Barta's bound for the XY model on a ring of 10 with second-neighbour bonds

For 10 spins 1/2, H = Σ (−SᵢˣSⱼˣ − SᵢʸSⱼʸ) over 20 bonds: the path 1–2–…–10, 1–3, 1–9, 1–10, 2–4, 2–10, 3–5, 4–6, 5–7, 6–8, 7–9, 8–10. Bound the lowest energy E with total Sᶻ = 0, and the step from E to the lowest energy with Sᶻ = 1.

Bounds are rounded outwards (lower ones down, upper ones up) unless marked “about”, and the stars' minima are rounded down. Errors and the step's range come from the printed bounds.

Every exchange element is −1/2, though the graph has odd loops, so E ≥ min Hψ/ψ for any ψ > 0 on the 252 configurations with 5 spins down. If a counts antiparallel bonds, ψ = 1 has Hψ/ψ = −0.5a. As a is at most 14 and averages 20×2×5×5/(10×9) = 100/9, −7 ≤ E ≤ −5.555.

Take ψ = tᵃ with t = 1.1. Exchanging an antiparallel bond's spins adds −½t^(the change in a) to the diagonal energy. The worst configuration at each a:
a | configurations | down spins of the worst | Hψ/ψ
14 | 30 | {1,2,5,6,8} | −½(4 + 10t⁻²) ≥ −6.133
12 | 120 | {1,2,3,6,7} | −½(3t² + 6 + 3t⁻²) ≥ −6.055
10 | 72 | {1,3,5,7,9} | −½(10t²) ≥ −6.050
8 | 20 | {1,2,3,4,6} | −½(2t⁴ + 5t² + t⁻²) ≥ −4.903
6 | 10 | {1…5} | −½(4t⁴ + 2t²) ≥ −4.139
So E ≥ −6.133. Raising t worsens the row a = 12, and lowering it a = 14. Numerically, those values of a hold 58% and 23% of the true state's weight.

For comparison, a star of d bonds with Sᶻ = m has its lowest level at −Δ/4 − ½√((d+1)²/4 + (Δ² − 1)m²) if |m| ≤ (d − 1)/2, where Δ = 0 is the zz coupling. Its polarized states, at Δd/4, lie higher. H is half the sum of the stars of 4 bonds around every site, with the minima −½√(2.5² − 1×0.5²), so E ≥ ½(−10×1.225) = −6.125.

The eigenvector certifies −5.81723 ≤ E ≤ −5.81722. Barta's and Rayleigh's bounds, each optimized, with parameters counted after symmetry and errors relative to that upper end:
  tᵃ (1 parameter): −6.100 (4.9%) and −5.797 (0.35%)
  a factor per bond (2 parameters): −6.086 (4.6%) and −5.801 (0.28%)
  + pairs at distance 2 (4 parameters): −5.850 (0.56%) and −5.81689 (0.0057%)
  + all pairs (4 parameters): −5.850 (0.56%) and −5.81689 (0.0057%)
Rayleigh's best t is about 1.158, and at its unrounded value Barta's bound is about −6.7.

With 4 spins down, such functions give [−5.611, −5.57506]. So by them alone the step lies between −5.611 + 5.81689 = 0.20589 and −5.57506 + 5.85 = 0.27494. That sector's eigenvector certifies [−5.57532, −5.57531], and the two eigenvectors narrow the difference to [0.2419, 0.24192].